Two-dimensional H in a harmonic wire, odd in x and z: a lower bound from the local energy, built term by term

An electron moves in the xz plane at distance r from a charge 1 fixed at the origin, and at distance ρ from the z axis. A harmonic trap centred on the origin has frequency 0 along z and 0.8 across. E is the lowest level that is odd in x and z. In atomic units
  H = −∇²/2 + V, with V = 8ρ²/25 − 1/r.
A large variational calculation gives E ≈ 0.946397 (computed), and the continuum for this symmetry starts at 1.2. The task is to prove a lower bound without a basis set.

The configurations are 0 ≤ ρ ≤ r. The lowest state is unique and has no nodes beyond those that its symmetry forces, so it is χ times a function of r and ρ², where χ = xz. As ∇²χ = 0, ∇²(χf) = χΔf, where Δf = ∇²f + 2∇χ·∇f/χ. Then, off the axis,
  |∇r|² = 1, |∇ρ|² = 1, ∇r·∇ρ = ρ/r, Δr = 5/r, Δρ = 2/ρ.

The local energy of φ = χ exp(−S) is
  W = Hφ/φ = V + ΔS/2 − |∇S|²/2.
For any state ψ of this form, integration by parts gives ⟨ψ|H − W|ψ⟩ = ∫|∇ψ − ψ∇φ/φ|²/2 ≥ 0, so E ≥ inf W (Barta's inequality). Here S must be finite inside the region. It may have cusps, but no kink across a line, which would add a delta function to W. W is concave in the coefficients of S, so optimizing them is a convex problem with one constraint for each configuration, and only a few constraints are active. Adding a multiple of f to S changes W at the rate Δf/2 − ∇S·∇f. It can raise the best bound by at most its coefficient times the sum of these rates, weighted by the active constraints' Lagrange multipliers. Limits are for ε → 0⁺. Where W diverges, the constraint is that its leading coefficient is not negative, and the rates are those of that coefficient. The rates use the printed coefficients. Multipliers and optimized values are only computed. The multipliers add up to 1, apart from those where W diverges, and negligible ones are left out. “Proved” means that W ≥ the bound, with its denominators cleared, was verified rigorously for all configurations by Bernstein subdivision. Proved bounds are rounded down, and the gaps and their percentages come from the bounds and E as printed.

Start with S = αr, for which
  W = (5α − 2)/(2r) − α²/2 + 8ρ²/25.
With α = 0.4, E ≥ −0.08 is proved, which leaves a gap of 1.0 to the computed E.
At the optimum, the active constraints are:
  (1) r = 1/ε, ρ = 0 (far away, along the axis): W → −α²/2, multiplier 0.68
  (2) r = 2, ρ = 0 (along the axis): W = −α²/2 + 5α/4 − 1/2, multiplier 0.32
Constraint (2) lies on ρ = 0, where
  W = (5α − 2)/(2r) − α²/2.

Each new term comes from a scan of simple ones, with constants sized from the variational wave function. Every candidate in turn is added, with all the coefficients roughly optimized, and one is picked by how much of the gap it closes, with a penalty for a long Δf. The other candidates shown are sampled afterwards, favouring those that gain, but leaving out any that beat it or nearly tie. Pairs of the candidates shown are tried too, though some may be skipped. A pair is kept only if it looks clearly better than those tried that include the term picked and have no tiny coefficient. The search also tries dropping a term that it added earlier, or changing any constant in it. These tries are reported only when they are adopted.

Round 1. About 60 candidates are tried for a term βf, including these:
  f = ρ²/(3 + r), Δf = 6/(3 + r) − 9ρ²/(r(3 + r)²) + 2ρ²/(3 + r)³.
  f = ρ², Δf = 6.
  f = ρ²/(5 + ρ²), Δf = 6/(5 + ρ²) − 14ρ²/(5 + ρ²)² + 8ρ⁴/(5 + ρ²)³.
  f = rρ²/(1 + r), Δf = 6r/(1 + r) + 9ρ²/(r(1 + r)) − 11ρ²/(1 + r)² + 2rρ²/(1 + r)³.
  f = ρ²/(1 + r), Δf = 6/(1 + r) − 9ρ²/(r(1 + r)²) + 2ρ²/(1 + r)³.
With all the coefficients optimized again:
  f | rates at (1), (2) | weighted sum | best β | bound
  ρ²/(3 + r) | 0, 0.6 | 0.19 | no gain (meaning under about 1% of what is left to gain)
  ρ² | 3, 3 | 3 | 0.31 | 0.80
  ρ²/(5 + ρ²) | 0.6, 0.6 | 0.6 | 2.1 | 0.64
  rρ²/(1 + r) | 3, 2 | 2.7 | 0.38 | 0.86
  ρ²/(1 + r) | 0, 1 | 0.32 | no gain
Keep rρ²/(1 + r), so that S = αr + βrρ²/(1 + r).
With β = 0.38 and α = 0.66, E ≥ 0.853 is proved, which leaves a gap of 0.093.
At the optimum, the active constraints are:
  (1) r = 2.7, ρ = 0 (along the axis): W = −α²/2 + 25α/27 + 81β/37 − 10/27, multiplier 0.9
  (2) r = 4, ρ = 4 (perpendicular to the axis): multiplier 0.1
Constraint (2) lies on r = ρ, where
  W = (5α − 2)/(2ρ) + 8ρ²/25 + 15βρ/(2(1 + ρ)) − 11βρ²/(2(1 + ρ)²) + βρ³/(1 + ρ)³ − (α + 3βρ²/(1 + ρ) − βρ³/(1 + ρ)²)²/2.

Round 2. About 60 candidates are tried for a term γf, including these:
  f = ρ⁴/r², Δf = 20ρ²/r² − 20ρ⁴/r⁴.
  f = ln(5 + ρ²), Δf = 6/(5 + ρ²) − 4ρ²/(5 + ρ²)².
  f = ρ⁴/(10 + r)⁴, Δf = 20ρ²/(10 + r)⁴ − 52ρ⁴/(r(10 + r)⁵) + 20ρ⁴/(10 + r)⁶.
  f = ρ²/(r(3 + r)), Δf = 6/(r(3 + r)) − 7ρ²/(r³(3 + r)) − 7ρ²/(r²(3 + r)²) + 2ρ²/(r(3 + r)³).
  f = ρ⁴/(10 + r)³, Δf = 20ρ²/(10 + r)³ − 39ρ⁴/(r(10 + r)⁴) + 12ρ⁴/(10 + r)⁵.
  f = ρ⁴/(r³(10 + r)), Δf = 20ρ²/(r³(10 + r)) − 27ρ⁴/(r⁵(10 + r)) − 7ρ⁴/(r⁴(10 + r)²) + 2ρ⁴/(r³(10 + r)³).
With all the coefficients optimized again:
  f | rates at (1), (2) | weighted sum | best γ | bound
  ρ⁴/r² | 0, −27 | −2.7 | −0.019 | 0.901
  ln(5 + ρ²) | 0.6, −1.2 | 0.42 | 0.24 | 0.920
  ρ⁴/(10 + r)⁴ | 0, −0.014 | −0.0014 | −44 | 0.900
  ρ²/(r(3 + r)) | 0.19, −0.28 | 0.14 | 0.36 | 0.900
  ρ⁴/(10 + r)³ | 0, −0.22 | −0.022 | −3.3 | 0.902
  ρ⁴/(r³(10 + r)) | 0, −0.25 | −0.025 | −1.2 | 0.873
Keep ln(5 + ρ²), so that S = αr + βrρ²/(1 + r) + γ ln(5 + ρ²).
With γ = 0.24, β = 0.367 and α = 0.567, E ≥ 0.919 is proved, which leaves a gap of 0.027.
At the optimum, the active constraints are:
  (1) r = 2.6, ρ = 1.2 (at 27° to the axis): multiplier 0.81
  (2) r = 1.5, ρ = 0 (along the axis): W = −α²/2 + 5α/3 + 9β/5 + 3γ/5 − 2/3, multiplier 0.1
  (3) r = 2.5, ρ = 2.5 (perpendicular to the axis): multiplier 0.09

Round 3. About 60 candidates are tried for a term δf, including these:
  f = ln(3 + r²), Δf = 12/(3 + r²) − 4r²/(3 + r²)².
  f = r²/(10 + r), Δf = 12/(10 + r) − 9r/(10 + r)² + 2r²/(10 + r)³.
  f = ρ⁴/(3 + r)⁴, Δf = 20ρ²/(3 + r)⁴ − 52ρ⁴/(r(3 + r)⁵) + 20ρ⁴/(3 + r)⁶.
  f = r²ρ²/(30 + r²), Δf = 6r²/(30 + r²) + 20ρ²/(30 + r²) − 28r²ρ²/(30 + r²)² + 8r⁴ρ²/(30 + r²)³.
  f = ρ⁴/(3 + r)³, Δf = 20ρ²/(3 + r)³ − 39ρ⁴/(r(3 + r)⁴) + 12ρ⁴/(3 + r)⁵.
The rates are left out, because not all their weighted sums are reliable.
With all the coefficients optimized again:
  f | best δ | bound
  ln(3 + r²) | −0.24 | 0.9253
  r²/(10 + r) | 0.19 | 0.9242
  ρ⁴/(3 + r)⁴ | −0.88 | 0.9207
  r²ρ²/(30 + r²) | 0.037 | 0.9213
  ρ⁴/(3 + r)³ | −0.17 | 0.9209
Keep ln(3 + r²), so that S = αr + βrρ²/(1 + r) + γ ln(5 + ρ²) + δ ln(3 + r²).
With δ = −0.24, γ = 0.26, β = 0.36 and α = 0.713, E ≥ 0.924 is proved, which leaves a gap of 0.022.
At the optimum, the active constraints are:
  (1) r = 3.21, ρ = 1.44 (at 27° to the axis): multiplier 0.75
  (2) r = 1.5, ρ = 0 (along the axis): multiplier 0.21
  (3) r = 2.6, ρ = 2.6 (perpendicular to the axis): multiplier 0.02
  (4) r = 1/ε + 1.5, ρ = 1.5 (far away, along the axis): W → −α²/2 − 9β²/2 − 36βγ/29 − 72γ²/841 + 3β + 276γ/841 + 18/25, multiplier 0.02
Constraint (4) lies on r = 1/ε + ρ, where
  W → 3β − α²/2 + 8ρ²/25 + 3γ/(5 + ρ²) − 2γρ²/(5 + ρ²)² − (2βρ + 2γρ/(5 + ρ²))²/2.

Round 4. About 55 candidates are tried for a term ηf, including these:
  f = ρ²/(1 + r)², Δf = 6/(1 + r)² − 18ρ²/(r(1 + r)³) + 6ρ²/(1 + r)⁴.
  f = ρ⁶/r⁵, Δf = 42ρ⁴/r⁵ − 55ρ⁶/r⁷.
  f = ρ⁴/(10 + r)³.
  f = ρ²/(r(1 + r)), Δf = 6/(r(1 + r)) − 7ρ²/(r³(1 + r)) − 7ρ²/(r²(1 + r)²) + 2ρ²/(r(1 + r)³).
  f = ρ⁴/r².
With all the coefficients optimized again:
  f | rates at (1), (2), (3), (4) | weighted sum | best η | bound
  ρ²/(1 + r)² | −0.023, 0.48, −0.40, 0 | 0.076 | 0.099 | 0.9295
  ρ⁶/r⁵ | 0.109, 0, −4.74, 0 | −0.013 | no gain
  ρ⁴/(10 + r)³ | 0.0025, 0, −0.045, 0 | 0.00098 | 0.87 | 0.9257
  ρ²/(r(1 + r)) | −0.026, 0.8, −0.44, 0 | 0.14 | 0.085 | 0.9307
  ρ⁴/r² | 0.51, 0, −12, 0 | 0.14 | no gain
Keep ρ²/(r(1 + r)), so that S = αr + βrρ²/(1 + r) + γ ln(5 + ρ²) + δ ln(3 + r²) + ηρ²/(r(1 + r)).
With η = 0.09, δ = −0.26, γ = 0.18, β = 0.367 and α = 0.71, E ≥ 0.9302 is proved, which leaves a gap of 0.016.

In all, S = 0.71r + 0.367rρ²/(1 + r) + 0.18 ln(5 + ρ²) − 0.26 ln(3 + r²) + 0.09ρ²/(r(1 + r))
gives E ≥ 0.9302. The gap is 1.6% of the first one, and 6.4% of the binding energy. Optimized, all the terms give 0.9307, and leaving out one that was added earlier would give:
  without rρ²/(1 + r): 0.769
  without ln(5 + ρ²): 0.902
  without ln(3 + r²): 0.921